A band-filling lower bound for the Kondo lattice model on the NbO net at n = 1

Spin-½ electrons move on an infinite three-dimensional lattice with sites A, B and C in each cell. Each site i also has a localized spin ½, labelled i′. Each cell's bonds, with the far end's cell offset in brackets, are B–A(1,0,0), C–A(1,0,0), A–B(0,1,0), C–B(0,1,0), A–C(0,0,1), B–C(0,0,1). Each site has four bonds.

  H = −Σ_bonds t T_ij + Σ_sites J_K S_i·S_i′,

with T_ij = Σ_σ (c†_iσ c_jσ + h.c.), n_i = n_i↑ + n_i↓ and S_i the spin at i. Here t = 1 and J_K = 1.5. There is n = 1 electron per site, and e is the ground-state energy per site. How well does Pauli's principle for composite fermions bound e?

Bounds are rounded outwards (lower ones down, upper ones up). Gaps and percentages come from the printed numbers.

All sites are equivalent, so a ground state averaged over lattice symmetries and spin rotations has ⟨n_iσ⟩ = 1/2. Let F_i = (S_i′·σ)c_i, with σ the Pauli matrices, and y = S_i·S_i′. Summed over spin, c†F = 2y and F†F = (3/4)n_i − 2y. The mean anticommutators are 1 for c and 3/4 − 2⟨y⟩ for F, with no cross term, and ⟨y⟩ ≥ −3/4 makes the latter at most 9/4. For any μ and λ, H − (μ − 3λ/4)N is a quadratic form in (c, F), and each level ε of the hopping matrix gives it the block [[ε − μ, 0.375 + λ/2], [0.375 + λ/2, λ]]. Since 0 ≤ A†A ≤ {A, A†} for any sum A of these operators, the matching block of occupations lies between 0 and diag(1, 9/4). Its least energy f is the sum of the negative eigenvalues of that diagonal matrix times the form's block. They solve E² − τE + D = 0, with τ the product's trace and D its determinant. With both spins,
  e ≥ μ − 0.75λ + 2 avg f(ε),
where avg is the mean over the levels.

At wave vector k the levels solve ε³ − (6 + 2 cos(k₁ + k₂) + 2 cos(k₁ + k₃) + 2 cos(k₂ + k₃))ε + 4 cos k₁ + 4 cos k₂ + 4 cos k₃ + 4 cos(k₁ + k₂ + k₃) = 0. Let w sum the products of t over the walks of j steps from A to each site. By j:
    1: 1 on B(−1,0,0), C(−1,0,0), C(0,0,1), B(0,1,0). Σw² = 4.
    2: 4 on A; 1 on A(−1,−1,0), C(−1,−1,0), A(−1,0,−1), B(−1,0,−1), C(−1,0,1), B(−1,1,0), B, C, B(0,1,1), C(0,1,1), A(1,0,1), A(1,1,0). Σw² = 28.
    3: 7 on 4 sites; 2 on 8 sites; 1 on 20 sites. Σw² = 248.
    4: 28 on A; 12 on 8 sites; 10 on 4 sites; 4 on A(0,−1,−1), A(0,1,1); 3 on 16 sites; 2 on 4 sites; 1 on 28 sites. Σw² = 2556.
    5: 62 on 4 sites; 30 on 8 sites; 18 on 16 sites; 13 on 4 sites; 4 on 32 sites; 2 on 24 sites; 1 on 20 sites. Σw² = 29064.
    6: 248 on A; 140 on 8 sites; 111 on 4 sites; 72 on A(0,−1,−1), A(0,1,1); 56 on 16 sites; 40 on 4 sites; 28 on 8 sites; 23 on 16 sites; 16 on 4 sites; 8 on 8 sites; 6 on 32 sites; 5 on 16 sites; 4 on A(0,−2,−2), A(0,2,2); 3 on 8 sites; 2 on 16 sites; 1 on 28 sites. Σw² = 352552.
The moment M_j = avg ε^j is (−1)^j w at the start, and M_2j = Σw². So M_2 = 4, M_4 = 28, M_6 = 248 and M_8 = 2556, and odd ones vanish.

A site's |t| add up to 4, so x = ε/4 lies in [−1, 1], and any polynomial p(x) ≤ f there gives a bound. It suffices that p ≤ 0, p ≤ τ and p² − τp + D ≥ 0, which exact root isolation confirms. The mean of x^j is M_j/4^j, shown rounded where it is long.
  μ = −0.2, λ = 0.1: τ = ε + 0.425, D = 0.225ε − 2313/6400, p = −1.818x² + 1.982x − 0.541, and −0.275 + 2(−0.541 − 1.818 × 0.25) gives e ≥ −2.2660.
  μ = −0.2, λ = 0.1: τ = ε + 0.425, D = 0.225ε − 2313/6400, p = 0.858x⁴ − 0.064x³ − 2.339x² + 2.013x − 0.469, and −0.275 + 2(−0.469 − 2.339 × 0.25 + 0.858 × 0.10938) gives e ≥ −2.1949.
  μ = −0.1, λ = 0.1: τ = ε + 0.325, D = 0.225ε − 2457/6400, p = −0.914x⁶ + 0.404x⁵ + 1.975x⁴ − 0.531x³ − 2.638x² + 2.186x − 0.493, and −0.175 + 2(−0.493 − 2.638 × 0.25 + 1.975 × 0.10938 − 0.914 × 31/512) gives e ≥ −2.1587.
For the last, with each entry rounded from its exact value:
ε | τ | D | roots | f | p
−4 | −3.675 | −1.284 | −3.996, 0.321 | −3.996 | −4.129
−3 | −2.675 | −1.059 | −3.025, 0.350 | −3.025 | −3.026
−2 | −1.675 | −0.834 | −2.077, 0.402 | −2.077 | −2.083
−1 | −0.675 | −0.609 | −1.188, 0.513 | −1.188 | −1.189
0 | 0.325 | −0.384 | −0.478, 0.803 | −0.478 | −0.493
1 | 1.325 | −0.159 | −0.111, 1.436 | −0.111 | −0.112
2 | 2.325 | 0.066 | 0.029, 2.296 | 0 | −0.004
3 | 3.325 | 0.291 | 0.090, 3.235 | 0 | −0.003
4 | 4.325 | 0.516 | 0.123, 4.202 | 0 | −0.011

Upper bounds come from trial states. Uncorrelated sites, filled at random so as to minimize just the on-site terms, have energy −1.125. A Fermi sea among frozen local spins (hardly any net spin) gives e ≤ −1.8137. Separate rods holding 2/3 of the bonds, in matrix-product states of bond dimension 50, give e ≤ −1.6590. A gap is the distance from a lower bound to −1.8137, relative to the energy −1.125 + 1.8137 = 0.6887 gained over the uncorrelated sites.

Higher degrees use longer walks:
highest degree allowed | μ | λ | lower bound | gap | seconds
2 | −0.2 | 0.1 | −2.2660 | 66% | 0.2
4 | −0.2 | 0.1 | −2.1949 | 55% | 0.2
6 | −0.1 | 0.1 | −2.1587 | 50% | 0.2
8 | −0.11 | 0.06 | −2.1460 | 48% | 0.2
12 | −0.11 | 0.07 | −2.1389 | 47% | 0.2
16 | −0.1 | 0.07 | −2.1382 | 47% | 0.3
24 | −0.11 | 0.07 | −2.1375 | 47% | 0.6

Bounding the two parts of H separately gives −1.7620 for the free band (at degree 24) and −1.125 for the on-site term, or −2.8870 together, a gap of 156%. The table's last row closes 70% of that. With λ = 0, which leaves out the identity for F†F, degree 24 gives −2.1709 in place of −2.1375.

Anderson's bound instead spreads one cell of H over equivalent terms of an operator h on the sites A000 B000 C001 B011, numbered from 1, and takes its lowest level over all particle numbers. Sites are named by position, so B100 is site B of cell (1,0,0). The best weights round to
  h = −6(T_13 + T_23 + T_34)/3 + 4.5 S_3·S_3′.
With 0, 1, 2, … electrons the lowest levels are about 0.00, −5.54, −7.313, −7.313, −7.313, −7.313, −7.313, −5.54, 0.00. The proved minimum gives e ≥ −7.3133/3 ≥ −2.4378.
Below, n varies, and new upper bounds are from mean-field states.
n | separate parts | degree 24 | cluster | upper bound
1/4 | −1.0256 | −0.8957 | −1.1699 | −0.7609
1/2 | −1.8401 | −1.5266 | −2.0497 | −1.2975
3/4 | −2.4966 | −1.9474 | −2.3504 | −1.6668
1 | −2.8870 | −2.1375 | −2.4378 | −1.8137
The cluster never beats the degree-24 bound here.

Result: −2.1375 ≤ e ≤ −1.8137, a gap of 47%. The lower bound comes from band filling at degree 24, by a separate certificate that is not shown.